Critical couplings of the well (1 + 2r)e^(−r), from Birman–Schwinger traces

In the continuum in three dimensions, H = −∇² − g v(r) (ħ = 1, mass ½), with v(r) = (1 + 2r)e^(−r). Bound states with ℓ = 0 appear at couplings g₁ < g₂ < …. Bound the first two from the sums Tₙ = Σⱼ gⱼ⁻ⁿ, then repeat for v multiplied by e^(−r) and for v multiplied by r.

Bounds are rounded outwards (lower ones down, upper ones up). Percentages come from the printed numbers.

At zero energy the reduced radial function obeys f″ = −g v f. Starting from f(∞) = 1, it is regular when the Jost function D(g) = f(0) vanishes. In f = Σ(−g)ⁿfₙ, with f₀ = 1, each fₙ₊₁ is v fₙ integrated twice from infinity. With D = Σ(−g)ⁿdₙ:

v f₀ = (1 + 2r)e^(−r)
f₁ = (5 + 2r)e^(−r)
d₁ = 5
v f₁ = (5 + 12r + 4r²)e^(−2r)
f₂ = (23/4 + 5r + r²)e^(−2r)
d₂ = 23/4 = 5.75
v f₂ = (23/4 + 33r/2 + 11r² + 2r³)e^(−3r)
f₃ = (931/324 + 211r/54 + 5r²/3 + 2r³/9)e^(−3r)
d₃ = 931/324 ≈ 2.873457
v f₃ = (931/324 + 782r/81 + 256r²/27 + 32r³/9 + 4r⁴/9)e^(−4r)
f₄ = (8293/10368 + 241r/162 + 427r²/432 + 5r³/18 + r⁴/36)e^(−4r)
d₄ = 8293/10368 ≈ 0.7998650
d₅ ≈ 0.1417522

Decimals are shown rounded, and later steps use unrounded values. D is the determinant Π(1 − g/gⱼ) of a positive kernel, so T₁ = d₁, T₂ = d₁T₁ − 2d₂, and so on by Newton's identities:

T₂ = 25 − 23/2 = 27/2 = 13.5
T₃ = 135/2 − 115/4 + 931/108 = 1279/27 ≈ 47.37037
T₄ = 6395/27 − 621/8 + 4655/324 − 8293/2592 = 147221/864 ≈ 170.3947
T₅ ≈ 615.0949

Positivity means Tₙ^(−1/n) < g₁ < Tₙ₋₁/Tₙ. By Bonferroni's inequalities, the first zero of D cut off at order n is a lower bound for odd n and an upper one for even n. A validated node count gives 0.27683629 < g₁ < 0.27683630, and brackets give each printed bound's relative error, from the middle of that interval.

n | Tₙ^(−1/n) | Tₙ₋₁/Tₙ | zero at order n
1 | 0.200 (28%) | none | 0.200 (28%)
2 | 0.2721 (1.7%) | 0.371 (34%) | 0.312 (13%)
3 | 0.27637 (0.17%) | 0.2850 (2.9%) | 0.2750 (0.66%)
4 | 0.276780 (0.020%) | 0.2781 (0.46%) | 0.276929 (0.033%)
5 | 0.2768289 (0.0027%) | 0.27703 (0.070%) | 0.2768331 (0.0012%)

Four traces also define a 2×2 Ritz problem, (T₁ − gT₂)(T₃ − gT₄) = (T₂ − gT₃)², or g² − 3.768853g + 0.9685277 = 0. Its roots G₁ ≈ 0.27740 and G₂ ≈ 3.4915 give g₁ ≤ 0.27740, 2.2 times closer than T₃/T₄, and g₂ ≤ 3.50. Taking G₂⁻⁴ ≈ 0.00673 out of T₄ raises that trace's bound from 0.2767808 to g₁ ≥ 0.2767835, which removes 4.9% of its error. Taking G₁⁻² ≈ 12.995 out of T₂ gives g₂ ≥ 1.40, which is 15% below the node count's g₂ ≈ 1.6561.

For v multiplied by e^(−r):
v f₀ = (1 + 2r)e^(−2r)
f₁ = (3/4 + r/2)e^(−2r)
d₁ = 3/4 = 0.75
v f₁ = (3/4 + 2r + r²)e^(−4r)
f₂ = (17/128 + 3r/16 + r²/16)e^(−4r)
d₂ = 17/128 = 0.1328125
v f₂ = (17/128 + 29r/64 + 7r²/16 + r³/8)e^(−6r)
f₃ = (427/41472 + 155r/6912 + r²/64 + r³/288)e^(−6r)
d₃ = 427/41472 ≈ 0.01029610
v f₃ = (427/41472 + 223r/5184 + 209r²/3456 + 5r³/144 + r⁴/144)e^(−8r)
f₄ = (2105/4718592 + 3497r/2654208 + 625r²/442368 + r³/1536 + r⁴/9216)e^(−8r)
d₄ = 2105/4718592 ≈ 0.0004461077
T₂ = 9/16 − 17/64 = 19/64 = 0.296875
T₃ = 57/256 − 51/512 + 427/13824 = 133/864 ≈ 0.1539352
T₄ = 133/1152 − 323/8192 + 427/55296 − 2105/1179648 = 290053/3538944 ≈ 0.08196032
Then g² − 24.79948g + 8792064/204679 = 0, so 1.86897 ≤ g₁ ≤ 1.8737 and, from T₂, 9.1 ≤ g₂ ≤ 23.0.

For v multiplied by r:
v f₀ = (r + 2r²)e^(−r)
f₁ = (14 + 9r + 2r²)e^(−r)
d₁ = 14
v f₁ = (14r + 37r² + 20r³ + 4r⁴)e^(−2r)
f₂ = (319/8 + 113r/2 + 133r²/4 + 9r³ + r⁴)e^(−2r)
d₂ = 319/8 = 39.875
v f₂ = (319r/8 + 545r²/4 + 585r³/4 + 151r⁴/2 + 19r⁵ + 2r⁶)e^(−3r)
f₃ = (139123/2916 + 207097r/1944 + 11329r²/108 + 18353r³/324 + 953r⁴/54 + 3r⁵ + 2r⁶/9)e^(−3r)
d₃ = 139123/2916 ≈ 47.71022
v f₃ = (139123r/2916 + 1177783r²/5832 + 154529r³/486 + 86327r⁴/324 + 10606r⁵/81 + 1034r⁶/27 + 56r⁷/9 + 4r⁸/9)e^(−4r)
f₄ = (46719319/1492992 + 147631r/1536 + 25029347r²/186624 + 1699705r³/15552 + 97789r⁴/1728 + 24637r⁵/1296 + 437r⁶/108 + r⁷/2 + r⁸/36)e^(−4r)
d₄ = 46719319/1492992 ≈ 31.29241
T₂ = 196 − 319/4 = 465/4 = 116.25
T₃ = 3255/2 − 2233/4 + 139123/972 = 589217/486 ≈ 1212.381
T₄ = 4124519/243 − 148335/32 + 973861/1458 − 46719319/373248 = 59353961/4608 ≈ 12880.63
Then g² − 1.431994g + 0.1257603 = 0, so 0.0938681 ≤ g₁ ≤ 0.09400 and, from T₂, 0.572 ≤ g₂ ≤ 1.339.

In these two cases node counts give g₁ ≈ 1.86939 and 0.0938773, and g₂ ≈ 10.773 and 0.66153, so g₂/g₁ goes from 5.98 to 5.76 and 7.05. Bargmann's 1/T₁ now falls short of g₁ by 29% and 24%, and T₂^(−1/2) by 1.8% and 1.2%.